The least central charge that holds a charge −1/10 of mass 70 beside an electron, in a P state

In continuous space, with ħ = 1, take particle 1 of mass 1 and charge −1, particle 2 of mass 70 and charge −1/10, and a fixed centre of charge Z:
H = p₁²/2 + p₂²/140 − Z/r₁ − 0.1Z/r₂ + 0.1/r₁₂,
with r₁ and r₂ measured from the centre. The sector with L = 1 and odd parity has a level below the 1s energy of particle 1 and the centre exactly when Z exceeds a critical value Z*. Enclose Z*.

Bounds are rounded outwards (lower ones down, upper ones up), with the final value of Z rounded down. Gaps come from the printed numbers, as does the percentage, which is rounded down.

Scaling. In the Bohr units of particle 1 and the centre, with λ = 1/Z, binding means that M(λ) = p₁²/2 + (1/70)p₂²/2 − 1/r₁ − 0.1/r₂ + 0.1λ/r₁₂ + ½ has a negative level. M rises with λ, so one trial function bounds λ* = 1/Z* from below. An upper bound needs a proof that M ≥ 0.

Counting levels. With Π the projector on particle 1's 1s state, Cauchy–Schwarz gives 1/r₁₂ ≥ Π/d(r₂), where d(r) = r + 1/r − (1/r + ½)exp(−2r) is the mean of r₁₂ in that state. Outside Π, M is then at least ½ − ⅛ − 0.35 = 0.025. So M has no more negative levels than p²/140 + v in the p wave, with v = (1/10)(λ/d − 1/r). At λ = 1.01, v is −0.14, −0.044, −0.0093, −0.0012, −6.9e-5 and 3.8e-5 at r = 0.5, 1, 2, 4, 8 and 16. By Sturm's theorem, the nodes of the zero-energy solution in a step potential below v bound the number of levels:
λ | nodes at r | levels, at most
1 | 1.0, 8.3 | 2
1.005 | 1.0, 11 | 2
1.01 | 1.0 | 1
1.03 | 1.0 | 1
1.49 | none | 0
The projection alone thus gives λ* ≤ 1.49.

Temple's bound for a coupling. M = M(1.01) has at most one negative direction, so any ψ with ⟨M⟩ < 0 gives M ≥ −|Mψ⟩⟨Mψ|/|⟨M⟩|. Cauchy–Schwarz bounds |Mψ⟩⟨Mψ| by K × 0.1/r₁₂, with K = ⟨Mψ|10r₁₂|Mψ⟩. Hence λ* ≤ 1.01 + K/|⟨M⟩|, while any ψ gives λ* ≥ 1.01 − ⟨M⟩/⟨0.1/r₁₂⟩. The two sides are optimized separately and evaluated in interval arithmetic, among
ψ = [w₂P(Ω) + w₁P(Ω − 1)] exp(−r₁ − 2r₂) + [w₂P(Ω − 1) + w₁P(Ω − 2)] exp(−0.89r₁ − 3.9r₂),
where wⱼ = xⱼ + iyⱼ, and each P(n) is any polynomial of degree n in r₁, r₂, r₁₂ (absent for n < 0).
Ω | terms | λ* ≥ | λ* ≤ | gap/(λ* − 1) | seconds
0 | 1 | 1.06 | 8.45 | 52 | 0.01
1 | 6 | 1.13 | 1.78 | 4.6 | 0.03
2 | 19 | 1.141 | 1.169 | 0.20 | 0.09
3 | 44 | 1.1421 | 1.1472 | 0.036 | 0.2
4 | 85 | 1.1421 | 1.1439 | 0.013 | 0.6
5 | 146 | 1.14213 | 1.14280 | 0.0047 | 2
6 | 231 | 1.14213 | 1.14244 | 0.0022 | 5
7 | 344 | 1.14213 | 1.14229 | 0.0011 | 10
At Ω = 3, for example, the upper bound's function has ⟨M⟩ ≈ −0.009060 and K ≈ 0.001243. Gaps are divided by λ* − 1 ≈ 0.142. The best bounds give 0.87543 ≤ Z* ≤ 0.87556.

What mattered at Ω = 5:
restriction | terms | λ* ≥ | λ* ≤ | gap/(λ* − 1)
no r₁₂ in P | 61 | 1.13 | 2.20 | 7.5
only even powers of r₁₂ | 91 | 1.14 | 1.52 | 2.7
P linear in r₁₂ | 102 | 1.142 | 1.164 | 0.15
without exp(−0.89r₁ − 3.9r₂) | 91 | 1.1420 | 1.1501 | 0.057

What follows. Binding survives a net Coulomb repulsion at long range, down to a central charge at least 12.44% below 1. In the last four rungs the best trial function at its threshold has ⟨r₁₂⟩ = 2.00, 2.00, 2.00 and 2.00 (uncertified), and in the last ⟨1/r₁₂⟩ = 0.685. For Z between Z* and 0.990 the sector has exactly one bound level.